Free fermions in disguise: an open chain of eight spins with multi-spin terms

Each site has a spin ½ with Pauli matrices X, Y, Z, and a string is a product of these. Enclose the lowest eigenvalue E₀ of
  (a) H = −3X₁ − 2Z₁X₂ − 3Z₁Z₂X₃ − 3Z₂Z₃X₄ − Z₂Z₃Z₄X₅ − Z₃Z₄Z₅X₆ − Z₆X₇ − 2Z₆Z₇X₈
  (b) H = −X₁ − Z₁X₂ − 2Z₁Z₂X₃ − 2Z₂Z₃X₄ − Z₂Z₃Z₄X₅ − Z₃Z₄Z₅X₆ − Z₆X₇ − 2Z₆Z₇X₈
  (c) H = −3X₁ − Z₁X₂ − 3Z₁Z₂X₃ − 2Z₂Z₃X₄ − 3Z₂Z₃Z₄X₅ − Z₃Z₄Z₅X₆ − Z₆X₇ − 2Z₆Z₇X₈
  (d) H = −2X₁ − 2Z₁X₂ − 2Z₁Z₂X₃ − Z₂Z₃X₄ − 2Z₂Z₃Z₄X₅ − Z₃Z₄Z₅X₆ − Z₆X₇ − 2Z₆Z₇X₈

Bounds, including intermediate ones, are rounded outwards (lower ones down, upper ones up). Percentages come from the rounded numbers as printed.

(a) A sum Σ aP of mutually anticommuting strings squares to Σ a², so it is at least −√(Σ a²). Splitting the terms into such groups,
  −3X₁ − 2Z₁X₂ − 3Z₁Z₂X₃ ≥ −√(9 + 4 + 9) = −√22
  −3Z₂Z₃X₄ − Z₂Z₃Z₄X₅ − Z₃Z₄Z₅X₆ ≥ −√(9 + 1 + 1) = −√11
  −Z₆X₇ − 2Z₆Z₇X₈ ≥ −√(1 + 4) = −√5
and E₀ ≥ −√5 − √11 − √22 ≥ −10.2432.

Among earlier terms, the j-th anticommutes with just those from number k on, where k = 1, 1, 2, 2, 3, 6, 6 for j = 2 to 8. As k never falls, the anticommutation graph is a unit interval graph, with no claw and no chordless cycle beyond triangles. By the theorem of Fendley and of Elman, Chapman and Flammia, the levels are then all the sums Σ ±ε, where the 1/ε² are the roots of Q(u), the sum over commuting subsets of terms of Π(−u·coefficient²). Let Qⱼ be Q for the first j terms. A subset either omits the j-th term or omits its neighbours. From Q₀ = 1,
  Q₁ = Q₀ − 9uQ₀ = 1 − 9u
  Q₂ = Q₁ − 4uQ₀ = 1 − 13u
  Q₃ = Q₂ − 9uQ₀ = 1 − 22u
  Q₄ = Q₃ − 9uQ₁ = 1 − 31u + 81u²
  Q₅ = Q₄ − uQ₁ = 1 − 32u + 90u²
  Q₆ = Q₅ − uQ₂ = 1 − 33u + 103u²
  Q₇ = Q₆ − uQ₅ = 1 − 34u + 135u² − 90u³
  Q₈ = Q₇ − 4uQ₅ = 1 − 38u + 263u² − 450u³
So x = ε² is a root of x³ − 38x² + 263x − 450:
  1.63 < ε < 1.64, where it goes from about −0.73 to 1.9
  2.38 < ε < 2.39, where it goes from about 2.2 to −1.2
  5.44 < ε < 5.45, where it goes from about −29 to 41

Hence E₀ ≥ −1.64 − 2.39 − 5.45 = −9.48 and E₀ ≤ −9.450, with a gap of at least 3.26 to the next distinct level. Numerically (uncertified) E₀ ≈ −9.4634, so the first bound was 8.2% too low.

(b) Grouping the terms,
  −Z₁X₂ − 2Z₁Z₂X₃ − 2Z₂Z₃X₄ − Z₂Z₃Z₄X₅ ≥ −√(1 + 4 + 4 + 1) = −√10
  −Z₃Z₄Z₅X₆ − Z₆X₇ − 2Z₆Z₇X₈ ≥ −√(1 + 1 + 4) = −√6
  −X₁ ≥ −1
and E₀ ≥ −1 − √6 − √10 ≥ −6.6118.

From Q₀ = 1,
  Q₁ = Q₀ − uQ₀ = 1 − u
  Q₂ = Q₁ − uQ₀ = 1 − 2u
  Q₃ = Q₂ − 4uQ₀ = 1 − 6u
  Q₄ = Q₃ − 4uQ₁ = 1 − 10u + 4u²
  Q₅ = Q₄ − uQ₁ = 1 − 11u + 5u²
  Q₆ = Q₅ − uQ₂ = 1 − 12u + 7u²
  Q₇ = Q₆ − uQ₅ = 1 − 13u + 18u² − 5u³
  Q₈ = Q₇ − 4uQ₅ = 1 − 17u + 62u² − 25u³
So x = ε² is a root of x³ − 17x² + 62x − 25:
  0.67 < ε < 0.68, where it goes from about −0.50 to 0.13
  2.12 < ε < 2.13, where it goes from about 1.0 to −0.25
  3.46 < ε < 3.47, where it goes from about −3.4 to 2.5

Hence E₀ ≥ −0.68 − 2.13 − 3.47 = −6.28 and E₀ ≤ −6.250, with a gap of at least 1.34 to the next distinct level. Numerically E₀ ≈ −6.2718, so the first bound was 5.4% too low.

(c) Grouping the terms,
  −3X₁ − Z₁X₂ ≥ −√(9 + 1) = −√10
  −3Z₁Z₂X₃ − 2Z₂Z₃X₄ − 3Z₂Z₃Z₄X₅ − Z₃Z₄Z₅X₆ ≥ −√(9 + 4 + 9 + 1) = −√23
  −Z₆X₇ − 2Z₆Z₇X₈ ≥ −√(1 + 4) = −√5
and E₀ ≥ −√5 − √10 − √23 ≥ −10.1942.

From Q₀ = 1,
  Q₁ = Q₀ − 9uQ₀ = 1 − 9u
  Q₂ = Q₁ − uQ₀ = 1 − 10u
  Q₃ = Q₂ − 9uQ₀ = 1 − 19u
  Q₄ = Q₃ − 4uQ₁ = 1 − 23u + 36u²
  Q₅ = Q₄ − 9uQ₁ = 1 − 32u + 117u²
  Q₆ = Q₅ − uQ₂ = 1 − 33u + 127u²
  Q₇ = Q₆ − uQ₅ = 1 − 34u + 159u² − 117u³
  Q₈ = Q₇ − 4uQ₅ = 1 − 38u + 287u² − 585u³
So x = ε² is a root of x³ − 38x² + 287x − 585:
  1.88 < ε < 1.89, where it goes from about −1.2 to 0.90
  2.39 < ε < 2.4, where it goes from about 0.88 to −1.5
  5.35 < ε < 5.36, where it goes from about −53 to 8.7

Hence E₀ ≥ −1.89 − 2.4 − 5.36 = −9.65 and E₀ ≤ −9.620, with a gap of at least 3.76 to the next distinct level. Numerically E₀ ≈ −9.6379, so the first bound was 5.8% too low.

(d) Grouping the terms,
  −2Z₁X₂ − 2Z₁Z₂X₃ − Z₂Z₃X₄ − 2Z₂Z₃Z₄X₅ ≥ −√(4 + 4 + 1 + 4) = −√13
  −Z₃Z₄Z₅X₆ − Z₆X₇ − 2Z₆Z₇X₈ ≥ −√(1 + 1 + 4) = −√6
  −2X₁ ≥ −2
and E₀ ≥ −2 − √6 − √13 ≥ −8.0551.

From Q₀ = 1,
  Q₁ = Q₀ − 4uQ₀ = 1 − 4u
  Q₂ = Q₁ − 4uQ₀ = 1 − 8u
  Q₃ = Q₂ − 4uQ₀ = 1 − 12u
  Q₄ = Q₃ − uQ₁ = 1 − 13u + 4u²
  Q₅ = Q₄ − 4uQ₁ = 1 − 17u + 20u²
  Q₆ = Q₅ − uQ₂ = 1 − 18u + 28u²
  Q₇ = Q₆ − uQ₅ = 1 − 19u + 45u² − 20u³
  Q₈ = Q₇ − 4uQ₅ = 1 − 23u + 113u² − 100u³
So x = ε² is a root of x³ − 23x² + 113x − 100:
  1.06 < ε < 1.07, where it goes from about −0.65 to 0.73
  2.31 < ε < 2.32, where it goes from about 0.018 to −2.2
  4.06 < ε < 4.07, where it goes from about −7.9 to 6.1

Hence E₀ ≥ −1.07 − 2.32 − 4.07 = −7.46 and E₀ ≤ −7.430, with a gap of at least 2.12 to the next distinct level. Numerically E₀ ≈ −7.4405, so the first bound was 8.3% too low.